The first gap of a non-separable two-dimensional optical lattice, without searching the zone

An atom in the infinite continuum has H = −(∂x² + ∂y²) + V, of period 2π in each coordinate, with

V = −1.5 C₁ − C₂ − 0.3 C₃ + 0.5 C₄ − 0.5 C₅ − 0.5 C₆
C₁ = cos x
C₂ = cos y
C₃ = cos 2x
C₄ = cos x cos y
C₅ = cos 2y
C₆ = cos 2x cos y

All quantities are dimensionless, and Eₙ(k) is the nth Bloch level. Bound Δ = min E₂(k) − max E₁(k).

Bounds are rounded outwards (lower ones down, upper ones up). Percentages and bounds on Δ come from the printed numbers.

First compare with separable potentials. For factors in [−1, 1], a product falls short of 1 by at most the sum of their shortfalls, and is at most the mean of their squares. Both bounds are exact at the origin:

−1 + cos x + cos y ≤ C₄ ≤ 1/2 + (1/4) cos 2x + (1/4) cos 2y
−1 + cos 2x + cos y ≤ C₆ ≤ 1/2 + (1/4) cos 4x + (1/4) cos 2y
V ≥ V₋ = −0.75 − cos x − 0.3 cos 2x − 0.125 cos 4x − 0.5 cos y − 0.625 cos 2y
V ≤ V₊ = 0.75 − 1.5 cos x − 0.675 cos 2x − 1.5 cos y − 0.375 cos 2y

Their bands are sums of one-dimensional bands, whose edges are periodic or antiperiodic levels. Leaving out the constants:

axis | V₋: band 1 starts above | V₋: band 2 starts above | V₊: band 1 ends below
x | −0.447 | 0.661 | −0.925
y | −0.213 | 0.481 | −0.813

So E₁ ≤ 0.75 − 0.925 − 0.813 = −0.988 and, exciting along y, E₂ ≥ −0.75 − 0.447 + 0.481 = −0.716. That proves Δ ≥ 0.272.

Next put walls at x, y = ±π. Every Bloch state is allowed by free (Neumann) walls, and every state within hard (Dirichlet) walls obeys any Bloch condition. So at all k, E₂ is at least the second free level N₂, and E₁ at most the first hard level D₁. The box's states separate by parity. Term by term V ≥ −(1.5×1 + 1×1 + 0.3×1 + 0.5×1 + 0.5×1 + 0.5×1) = −4.3, and subdividing the cell proves V ≥ v = −3.31.

The factor cosⁿ(x/2) vanishes on the walls, and has ⟨−∂x²⟩ = n²/(8n − 4) and ⟨cos hx⟩ = n!²/[(n − h)!(n + h)!]. The product with n = 4 and 3 has kinetic energy 4/7 + 9/20, and ⟨C₁⟩ = 4/5, ⟨C₂⟩ = 3/4, ⟨C₃⟩ = 2/5, ⟨C₄⟩ = 3/5, ⟨C₅⟩ = 3/10 and ⟨C₆⟩ = 3/10. So D₁ ≤ −1.048, which with the bound from V₋ gives Δ ≥ 0.332.

N₂ is the least of the second all-even free level and the other parities' lowest ones. To see how one is bounded, take the lowest that is odd only in y.

function | kinetic energy t | mean square
f₁ = sin(y/2) | 0.25 | 1/2
f₂ = cos x sin(y/2) | 1.25 | 1/4
f₃ = sin(3y/2) | 2.25 | 1/2
f₄ = cos x sin(3y/2) | 3.25 | 1/4
f₅ = cos 2x sin(y/2) | 4.25 | 1/4
f₆ = cos 2x sin(3y/2) | 6.25 | 1/4
f₇ = sin(5y/2) | 6.25 | 1/2
f₈ = cos x sin(5y/2) | 7.25 | 1/4
f₉ = cos 3x sin(y/2) | 9.25 | 1/4
f₁₀ = cos 3x sin(3y/2) | 11.25 | 1/4

C₁f₁ = f₂
C₂f₁ = −(1/2) f₁ + (1/2) f₃
C₃f₁ = f₅
C₄f₁ = −(1/2) f₂ + (1/2) f₄
C₅f₁ = −(1/2) f₃ + (1/2) f₇
C₆f₁ = −(1/2) f₅ + (1/2) f₆
Vf₁ = 0.5 f₁ − 1.75 f₂ − 0.25 f₃ + 0.25 f₄ − 0.05 f₅ − 0.25 f₆ − 0.25 f₇
C₁f₂ = (1/2) f₁ + (1/2) f₅
C₂f₂ = −(1/2) f₂ + (1/2) f₄
C₃f₂ = (1/2) f₂ + (1/2) f₉
C₄f₂ = −(1/4) f₁ + (1/4) f₃ − (1/4) f₅ + (1/4) f₆
C₅f₂ = −(1/2) f₄ + (1/2) f₈
C₆f₂ = −(1/4) f₂ + (1/4) f₄ − (1/4) f₉ + (1/4) f₁₀
Vf₂ = −0.875 f₁ + 0.475 f₂ + 0.125 f₃ − 0.375 f₄ − 0.875 f₅ + 0.125 f₆ − 0.25 f₈ − 0.025 f₉ − 0.125 f₁₀

Orthogonal to f₁ and f₂, H ≥ t + v ≥ 2.25 − 3.31 = −1.06. So E = −1.1 is a lower bound if the Schur complement of H − E on f₁ and f₂ is nonnegative. Each other function lowers that by at most the product of its couplings over t + v − E, which leaves 1/2 × [[a, b], [b, c]], with
a = 1.85 − 0.0625/0.04 − 0.03125/1.04 − 0.00125/2.04 − 0.09375/4.04 ≥ 0.233
c = 1.4125 − 0.015625/0.04 − 0.0703125/1.04 − 0.3828125/2.04 − 0.0078125/4.04 − 0.03125/5.04 − 0.0003125/7.04 − 0.0078125/9.04 ≥ 0.757
|b| = |−0.875 + 0.03125/0.04 + 0.046875/1.04 − 0.021875/2.04 + 0.015625/4.04| ≤ 0.056
As a > 0 and ac ≥ b², this level is at least −1.1. That is no better than the −0.716 from V₋.

In large bases of sines and cosines, Ritz's method and a Schur complement, with V ≥ −3.31 on the omitted functions, give:

walls | first function | its energy | lowest level | second level
free | 1 | 0 | [−1.163, −1.162] | [0.230, 0.231]
free | sin(y/2) | 0.75 | [−0.18089, −0.18088] | –
free | sin(x/2) | 1 | [0.236, 0.237] | –
free | sin(x/2) sin(y/2) | 1.875 | [1.338, 1.339] | –
hard | cos(x/2) cos(y/2) | −0.625 | [−1.11763, −1.11762] | –

So N₂ ≥ −0.18089, from the sin(y/2) level, D₁ ≤ −1.11762, and Δ ≥ 0.93673. Conversely, E₂ ≤ −0.18088 at k = (0, 1/2) and E₁ ≥ −1.11763 at (1/2, 1/2), so Δ ≤ 0.93675. Reflected in the walls, a box's states are Bloch states, and here the walls lose nothing within the precision. Smaller bases, with at least one function for each level, fall short of that upper bound on Δ as follows.

kinetic energy up to | free functions | N₂ ≥ | D₁ ≤ | Δ ≥ | relative shortfall | time
1 | 6 | −2.54 | −0.62 | −1.92 | 305% | 11 ms
2.5 | 13 | −0.61 | −1.03 | 0.42 | 55% | 18 ms
5 | 22 | −0.195 | −1.063 | 0.868 | 7.3% | 8 ms
10 | 39 | −0.1816 | −1.1150 | 0.9334 | 0.36% | 10 ms
20 | 71 | −0.18090 | −1.11756 | 0.93666 | 0.0096% | 11 ms

Moving one pair of walls to 0 and 2π gives N₂ ≥ −1.15 and D₁ ≤ 0.259 for x; N₂ ≥ −1.132 and D₁ ≤ −0.172 for y. Each of these fails to separate the bands.